Proving Temple's hypothesis for ¹A₁, ³A₁ and ³E in LiH₄⁵⁺ (trigonal bipyramid, R = 1.5 bohr)

Two electrons move in the continuum around fixed nuclei: Li and H(1) are the poles of a trigonal bipyramid with every edge R, and H(2), H(3) and H(4) go round its equator, where R = 1.5. In atomic units Ĥ = h₁ + h₂ + 1/r₁₂, with h = −∇²/2 − 3/r_Li − 1/r_H(1) − 1/r_H(2) − 1/r_H(3) − 1/r_H(4). Energies omit the nuclear repulsion, 6·1/1.5 + 3·3/1.5 + 3/2.449 ≈ 11.225. The point group is C3v, with Li at (0, 0, 0.87), H(1) at (0, 0, −1.57) and H(2) at (0.87, 0, −0.35) and the others placed by symmetry. In each of the sectors ¹A₁ (totally symmetric), ³A₁ and ³E (transforming like x), the levels are E₀ ≤ E₁ ≤ …, with each multiplet counted once. How much repulsion must a bound on E₁ keep for Temple's inequality to bound E₀?

Bounds are rounded outwards (lower ones and ρ down, upper ones up). Gaps and widths come from the printed numbers, and the gaps are rounded up.

For a normalized ψ of K symmetrized correlated Gaussians, λ = ⟨Ĥ⟩ is an upper bound and r = (Ĥ − λ)ψ is the residual. If λ < ρ ≤ E₁, then (Ĥ − E₀)(Ĥ − ρ) ≥ 0, which gives Temple's E₀ ≥ λ − ‖r‖²/(ρ − λ). Even with half its kinetic energy, h is certified to stay above −13. So with T the electrons' kinetic energy and any s > 0, Ĥ + c ≥ (T + s)/2 for c = 26 + s/2. Dividing the product by Ĥ + c discounts the residual's short wavelengths, and gives the weighted bound E₀ ≥ λ − μ(ρ + c)/(ρ − λ) for a certified μ ≥ 2⟨r|(T + s)⁻¹|r⟩. Both norms are rounded up far enough to cover the rounding of λ.

The states of h below −1.24 are counted by the eigenvalues above 1 of its Birman–Schwinger kernel. Expanding that in 1925 Sturmians, with a bound on the rest, shows that eigenvalue number 28 is at most 0.967, so there are only 27: 10×a₁ + 8×e + a₂. Gaussian orbitals |i⟩ approximate those, and 3×e + 4×a₁ more, marked °, allow for correlation. Bounds on their residuals prove h ≥ Σ eᵢ|i⟩⟨i| − 1.24(1 − P), where P projects on all 37. These are the main ones used below, with their radius about the centre of charge, their mean inverse distance from each kind of centre (which shows where they sit) and their e:

orbital | √⟨r²⟩ | ⟨1/r_Li⟩ | ⟨1/r_H(1)⟩ | ⟨1/r_H(2)⟩ | e
1a₁ | 0.990 | 2.93 | 0.43 | 0.70 | −6.961
2a₁ | 1.13 | 0.90 | 0.81 | 1.01 | −4.601
1e | 1.36 | 0.78 | 0.54 | 0.87 | −3.647
3a₁ | 1.71 | 0.67 | 1.24 | 0.69 | −3.062
4a₁ | 2.0 | 0.85 | 0.36 | 0.51 | −2.778
2e | 1.8 | 0.73 | 0.52 | 0.65 | −2.548
3e | 2.0 | 0.53 | 0.46 | 0.60 | −2.239
5a₁ | 2.4 | 0.56 | 0.46 | 0.51 | −2.180
4e | 2.8 | 0.45 | 0.38 | 0.47 | −1.906
6a₁ | 2.3 | 0.60 | 0.68 | 0.54 | −1.787
7a₁ | 3.3 | 0.39 | 0.49 | 0.38 | −1.600
5e | 2.7 | 0.46 | 0.49 | 0.44 | −1.593
7e | 3.4 | 0.40 | 0.33 | 0.37 | −1.427
11a₁° | 1.9 | 1.44 | 0.75 | 0.75 | −0.861
10e° | 2.3 | 1.17 | 0.43 | 0.69 | −0.553
14a₁° | 2.3 | 2.05 | 0.42 | 0.62 | −0.212

Without repulsion a configuration has its bare energy, the sum of its e. A state with an electron outside P is only known to lie above −6.961 − 1.24 = −8.201, a ceiling on every bound from these orbitals. Bazley's projection restores part of the repulsion: by Cauchy–Schwarz, 1/r₁₂ is at least the operator that is (Q r₁₂ Q)⁻¹ on a set Q of configurations and 0 elsewhere, so that replacement lowers every level. A bound is set either by an eigenvalue of the matrix inside Q or by something left outside. Q starts from the lowest two configurations. Each later step adds the lowest one outside if that holds the bound down, and otherwise the one that gains most at that step. The first few give a certificate: with their bare energies D on a diagonal and a rounded matrix M ≥ Q r₁₂ Q, completing squares in D + M⁻¹ − x leaves as many negative ones as there are eigenvalues below x. That is done with the exact M⁻¹ and shown rounded, without terms under 0.0005, and rounding M and x can leave it a little below the table's row for the same configurations. The conclusions use each table's last row, and not these short certificates. Each table also shows how far below λ the two bounds on E₀ fall with that ρ, rounded up.

¹A₁ has 14·15/2 (a₁⊗a₁) + 11·12/2 (e⊗e) + 1·2/2 (a₂⊗a₂) = 172 configurations. With K = 128 (71 s), λ = −12.274811, ‖r‖² = 0.499, s = 5, c = 28.5 and μ = 1.22×10⁻⁵.

added to Q | its bare energy | ρ set by | ρ | ρ − λ | Temple gap | weighted gap
nothing |  | 1a₁ 2a₁ | −11.562 | 0.712811 | 0.701 | 0.000290
(1a₁)² | −6.961 − 6.961 = −13.922 | 1a₁ 2a₁ | −11.562 | 0.712811 | 0.701 | 0.000290
1a₁ 2a₁ | −6.961 − 4.601 = −11.562 | Q's matrix | −10.853 | 1.421811 | 0.351 | 0.000152
1a₁ 3a₁ | −6.961 − 3.062 = −10.023 | Q's matrix | −10.820 | 1.454811 | 0.343 | 0.000149
1a₁ 6a₁ | −6.961 − 1.787 = −8.748 | Q's matrix | −10.811 | 1.463811 | 0.341 | 0.000148
1a₁ 11a₁° | −6.961 − 0.861 = −7.822 | Q's matrix | −10.800 | 1.474811 | 0.339 | 0.000147
1a₁ 14a₁° | −6.961 − 0.212 = −7.173 | Q's matrix | −10.795 | 1.479811 | 0.338 | 0.000146
all 172 |  | Q's matrix | −10.743 | 1.531811 | 0.326 | 0.000142

Dropping the repulsion already gives ρ > λ. For the first three, with x = −10.82:

rows of M | rows of M⁻¹, to four decimals | diagonal of D + M⁻¹ − x
0.755  −0.201  −0.045 | 1.3837  0.2062  0.0722 | −1.7183
−0.201  1.503  −0.441 | 0.2062  0.7393  0.1580 | −0.0027
−0.045  −0.441  2.122 | 0.0722  0.1580  0.5056 | 1.3026

The quadratic form is about −1.718(v₁ − 0.120v₂ − 0.042v₃)² + 1.306(v₃ + 0.128v₂)² + 0.0008v₂². Outside Q nothing is below 1a₁ 4a₁ at −9.739, so E₁ ≥ −10.82.

³A₁ has 14·13/2 (a₁⊗a₁) + 11·10/2 (e⊗e) = 146 configurations. With K = 128 (69 s), λ = −10.887959, ‖r‖² = 0.675, s = 5, c = 28.5 and μ = 2.57×10⁻⁵.

added to Q | its bare energy | ρ set by | ρ | ρ − λ | Temple gap | weighted gap
nothing |  | 1a₁ 3a₁ | −10.023 | 0.864959 | 0.781 | 0.000549
1a₁ 2a₁ | −6.961 − 4.601 = −11.562 | 1a₁ 3a₁ | −10.023 | 0.864959 | 0.781 | 0.000549
1a₁ 3a₁ | −6.961 − 3.062 = −10.023 | 1a₁ 4a₁ | −9.739 | 1.148959 | 0.588 | 0.000420
1a₁ 4a₁ | −6.961 − 2.778 = −9.739 | Q's matrix | −9.535 | 1.352959 | 0.499 | 0.000361
1a₁ 6a₁ | −6.961 − 1.787 = −8.748 | Q's matrix | −9.520 | 1.367959 | 0.494 | 0.000357
1a₁ 11a₁° | −6.961 − 0.861 = −7.822 | Q's matrix | −9.512 | 1.375959 | 0.491 | 0.000355
1a₁ 7a₁ | −6.961 − 1.600 = −8.561 | Q's matrix | −9.507 | 1.380959 | 0.489 | 0.000354
all 146 |  | Q's matrix | −9.484 | 1.403959 | 0.481 | 0.000349

Dropping the repulsion already gives ρ > λ. For the first three, with x = −9.536:

rows of M | rows of M⁻¹, to four decimals | diagonal of D + M⁻¹ − x
1.636  −0.370  −0.072 | 0.6373  0.1093  0.0291 | −1.3887
−0.370  2.168  −0.044 | 0.1093  0.4803  0.0167 | −0.0067
−0.072  −0.044  1.741 | 0.0291  0.0167  0.5760 | 0.3730

The quadratic form is about −1.389(v₁ − 0.079v₂ − 0.021v₃)² + 0.374(v₃ + 0.051v₂)² + 0.0009v₂². Outside Q nothing is below 1a₁ 5a₁ at −9.141, so E₁ ≥ −9.536, against the table's −9.535.

³E has 14·11 (a₁⊗e) + 11·10/2 (e⊗e) + 11·1 (e⊗a₂) = 220 configurations. With K = 128 (68 s), λ = −9.91649, ‖r‖² = 0.573, s = 5, c = 28.5 and μ = 6.91×10⁻⁵.

added to Q | its bare energy | ρ set by | ρ | ρ − λ | Temple gap | weighted gap
nothing |  | 1a₁ 2e | −9.509 | 0.40749 | 1.41 | 0.00323
1a₁ 1e | −6.961 − 3.647 = −10.608 | 1a₁ 2e | −9.509 | 0.40749 | 1.41 | 0.00323
1a₁ 2e | −6.961 − 2.548 = −9.509 | 1a₁ 3e | −9.200 | 0.71649 | 0.800 | 0.00187
1a₁ 3e | −6.961 − 2.239 = −9.200 | Q's matrix | −8.949 | 0.96749 | 0.593 | 0.00140
1a₁ 5e | −6.961 − 1.593 = −8.554 | Q's matrix | −8.939 | 0.97749 | 0.587 | 0.00139
1a₁ 10e° | −6.961 − 0.553 = −7.514 | Q's matrix | −8.929 | 0.98749 | 0.581 | 0.00137
1a₁ 7e | −6.961 − 1.427 = −8.388 | Q's matrix | −8.917 | 0.99949 | 0.574 | 0.00136
all 220 |  | Q's matrix | −8.900 | 1.01649 | 0.564 | 0.00134

Dropping the repulsion already gives ρ > λ. For the first three, with x = −8.95:

rows of M | rows of M⁻¹, to four decimals | diagonal of D + M⁻¹ − x
1.600  −0.260  −0.074 | 0.6405  0.0894  0.0201 | −1.0175
−0.260  1.852  0.047 | 0.0894  0.5527  −0.0090 | −0.0063
−0.074  0.047  2.153 | 0.0201  −0.0090  0.4654 | 0.2154

The quadratic form is about −1.018(v₁ − 0.088v₂ − 0.020v₃)² + 0.216(v₃ − 0.034v₂)² + 0.0013v₂². Outside Q nothing is below 1a₁ 4e at −8.867, so E₁ ≥ −8.95, against the table's −8.949.

Below, E₀ is enclosed by λ and the smallest gap. Separate Ritz calculations bound E₁ from above. The width of E₀'s enclosure is given relative to the ionization energy (the ion's ground energy, from a separate trial function, less this level's upper bound: −6.960 + 12.274 = 5.314 for ¹A₁, −6.960 + 10.887 = 3.927 for ³A₁, −6.960 + 9.916 = 2.956 for ³E).

sector | leading configurations of E₀ → E₁ (uncertified) | E₀ | width | E₁ | E₁ − E₀
¹A₁ | (1a₁)² (94%) → 1a₁ 2a₁ (91%) | [−12.274953, −12.274811] | 0.0027% | [−10.743, −10.694] | [1.531, 1.581]
³A₁ | 1a₁ 2a₁ (98%) → 1a₁ 3a₁ (96%) | [−10.888308, −10.887959] | 0.0089% | [−9.484, −9.469] | [1.403, 1.420]
³E | 1a₁ 1e (98%) → 1a₁ 2e (94%) | [−9.91783, −9.91649] | 0.045% | [−8.9, −8.877] | [1.016, 1.041]

The second Ritz value of ψ's Gaussians, −10.685 in ¹A₁, −9.438 in ³A₁ and −8.850 in ³E, is above E₁ and would be a false ρ. The lowest triplet is ³A₁, as the same methods give ³E ≥ −9.91783 and at least −8.201 in every other sector.